Bottom of the lowest band, from local energies, in a tetragonal lattice with space group P4/nnc

A particle in the infinite continuum has H = −∇² + V, where

V = −2.5 C₁ − C₂
C₁ = sin x sin z + sin y sin z
C₂ = sin 2x cos y sin 2z − cos x sin 2y sin 2z

The coordinates are the phases bᵢ·r of the cell's reciprocal basis, so ∇² = ∂x² + ∂y² + 1.5∂z², with energies in units of ħ²b₁²/2m. Reciprocal vectors G = (h, j, l) have integer entries, and |G|² = h² + j² + 1.5l². Bound the least energy E₀, which is measured from V's mean.

Bounds and percentage ranges are rounded outwards (lower limits down, upper ones up). Percentages come from the printed numbers.

Term by term V ≥ −(2.5×2 + 1×2) = −7, and subdividing the cell proves V ≥ v = −5.01. To improve on E₀ ≥ −5.01, write H = (∇ + ∇S)†·(∇ + ∇S) + ε, with S real and periodic. Here ε = V + ∇²S − |∇S|² is the local energy of exp(−S). The first term is nonnegative and annihilates exp(−S), so min ε ≤ E₀ ≤ max ε (Barta).

Build S from C₁ and C₂. Each symmetrized wave C below has −∇²C = tC, so its coefficient in ∇Cᵢ·∇Cⱼ is that in CᵢCⱼ times (tᵢ + tⱼ − t)/2.

wave | t | size at most
C₁ | 2.5 | 2
C₂ | 11 | 2
C₃ = sin x sin y | 2 | 1
C₄ = cos 2x + cos 2y | 4 | 2
C₅ = cos 2z | 6 | 1
C₆ = sin x sin y cos 2z | 8 | 1
C₇ = sin 3x sin y + sin x sin 3y | 10 | 2
C₈ = cos 2x cos 2z + cos 2y cos 2z | 10 | 2
C₉ = cos 3x cos y cos z − cos x cos 3y cos z | 11.5 | 2
C₁₀ = cos 4x + cos 4y | 16 | 2
C₁₁ = sin 3x sin 3y | 18 | 1
C₁₂ = cos 4x cos 2y + cos 2x cos 4y | 20 | 2
C₁₃ = cos 3x cos y cos 3z − cos x cos 3y cos 3z | 23.5 | 2
C₁₄ = cos 4z | 24 | 1
C₁₅ = sin x sin y cos 4z | 26 | 1
C₁₆ = cos 2x cos 4z + cos 2y cos 4z | 28 | 2
C₁₇ = sin 3x sin y cos 4z + sin x sin 3y cos 4z | 34 | 2
C₁₈ = cos 4x cos 4z + cos 4y cos 4z | 40 | 2
C₁₉ = sin 3x sin 3y cos 4z | 42 | 1
C₂₀ = cos 4x cos 2y cos 4z + cos 2x cos 4y cos 4z | 44 | 2

C₁² = 1/2 + C₃ − (1/4) C₄ − (1/2) C₅ − C₆ + (1/4) C₈, so |∇C₁|² = 5/4 + (3/2) C₃ − (1/8) C₄ + (1/4) C₅ + (3/2) C₆ − (5/8) C₈
C₁C₂ = −(1/4) C₉ + (1/4) C₁₃, so ∇C₁·∇C₂ = −(1/4) C₉ − (5/4) C₁₃
C₂² = 1/4 − (1/4) C₃ + (1/8) C₄ − (1/4) C₇ − (1/8) C₁₀ − (1/4) C₁₁ − (1/8) C₁₂ − (1/4) C₁₄ + (1/4) C₁₅ − (1/8) C₁₆ + (1/4) C₁₇ + (1/8) C₁₈ + (1/4) C₁₉ + (1/8) C₂₀, so |∇C₂|² = 11/4 − (5/2) C₃ + (9/8) C₄ − (3/2) C₇ − (3/8) C₁₀ − (1/2) C₁₁ − (1/8) C₁₂ + (1/4) C₁₄ − (1/2) C₁₅ + (3/8) C₁₆ − (3/2) C₁₇ − (9/8) C₁₈ − (5/2) C₁₉ − (11/8) C₂₀

For S = s₁C₁ + s₂C₂, ε has mean −1.25 s₁² − 2.75 s₂², and its terms include C₁ times −2.5 − 2.5 s₁ and C₂ times −1 − 11 s₂.

The coefficients −1 and −1/11 would make ∇²S cancel V. Tuned for a term-by-term estimate, S = −0.37 C₁ − 0.091 C₂ gives
ε = −0.19389775 − 1.575 C₁ + 0.001 C₂ − 0.1846475 C₃ + 0.007796375 C₄ − 0.034225 C₅ − 0.20535 C₆ + 0.0124215 C₇ + 0.0855625 C₈ + 0.016835 C₉ + 0.003105375 C₁₀ + 0.0041405 C₁₁ + 0.001035125 C₁₂ + 0.084175 C₁₃ − 0.00207025 C₁₄ + 0.0041405 C₁₅ − 0.003105375 C₁₆ + 0.0124215 C₁₇ + 0.009316125 C₁₈ + 0.0207025 C₁₉ + 0.011386375 C₂₀.
The waves add up to at most 4.102 in size, so E₀ ≥ −4.30.

Tuned for the true minimum, S = −0.53 C₁ − 0.049 C₂ gives
ε = −0.35772775 − 1.175 C₁ − 0.461 C₂ − 0.4153475 C₃ + 0.032411375 C₄ − 0.070225 C₅ − 0.42135 C₆ + 0.0036015 C₇ + 0.1755625 C₈ + 0.012985 C₉ + 0.000900375 C₁₀ + 0.0012005 C₁₁ + 0.000300125 C₁₂ + 0.064925 C₁₃ − 0.00060025 C₁₄ + 0.0012005 C₁₅ − 0.000900375 C₁₆ + 0.0036015 C₁₇ + 0.002701125 C₁₈ + 0.0060025 C₁₉ + 0.003301375 C₂₀.
At (π/2, π/2, π/2), ε ≈ −2.35, and subdivision proves −2.51 ≤ ε ≤ 2.4 everywhere.

Since min ε is concave in S, it can be maximized numerically, and then proved by subdivision. The listed waves join S in order of their terms' sizes in the last ε above. The shortfall is measured from the upper end of −1.4010 ≤ E₀ ≤ −1.4009, which Ritz's method and a Schur complement give in 464 fully symmetric functions (the ground state is positive, so it has that symmetry).

waves in S | rounded coefficients of C₁, C₂ | E₀ ≥ | relative shortfall | time
C₁ and C₂ | −0.53, −0.048 | −2.51 | 79% | 73 ms
+ C₃, C₆ | −0.69, −0.058 | −1.80 | 28% | 0.6 s
+ C₅, C₈, C₁₃ | −0.72, −0.063 | −1.69 | 21% | 0.5 s
+ C₄, C₇, C₉, C₁₇, C₂₀ | −0.72, −0.074 | −1.63 | 16% | 0.9 s
+ C₁₀, C₁₁, C₁₂, C₁₄, C₁₅, C₁₆, C₁₈, C₁₉ | −0.72, −0.084 | −1.57 | 12% | 0.9 s
+ 20 more from the previous row's ε | −0.90, −0.080 | −1.447 | 3.3% | 2.3 s

The dual of the first row minimizes the energy over densities subject only to the uncertainty relation ⟨−∇²⟩ ≥ (25/16) ⟨C₁⟩²/⟨5/4 + (3/2) C₃ − (1/8) C₄ + (1/4) C₅ + (3/2) C₆ − (5/8) C₈⟩ and those for other mixtures of C₁ and C₂. These means are uncertified:

mean of | relaxed density | ground state
C₁ | 1.4 | 1.1
C₂ | 0 | 0.013
−∇² | 0.91 | 1.3

Second-order perturbation theory gives −2.5²×(1/2)/2.5 − 1²×(1/4)/11 ≈ −1.27273, which is provably too high, by 9.1% to 9.2% of |E₀|.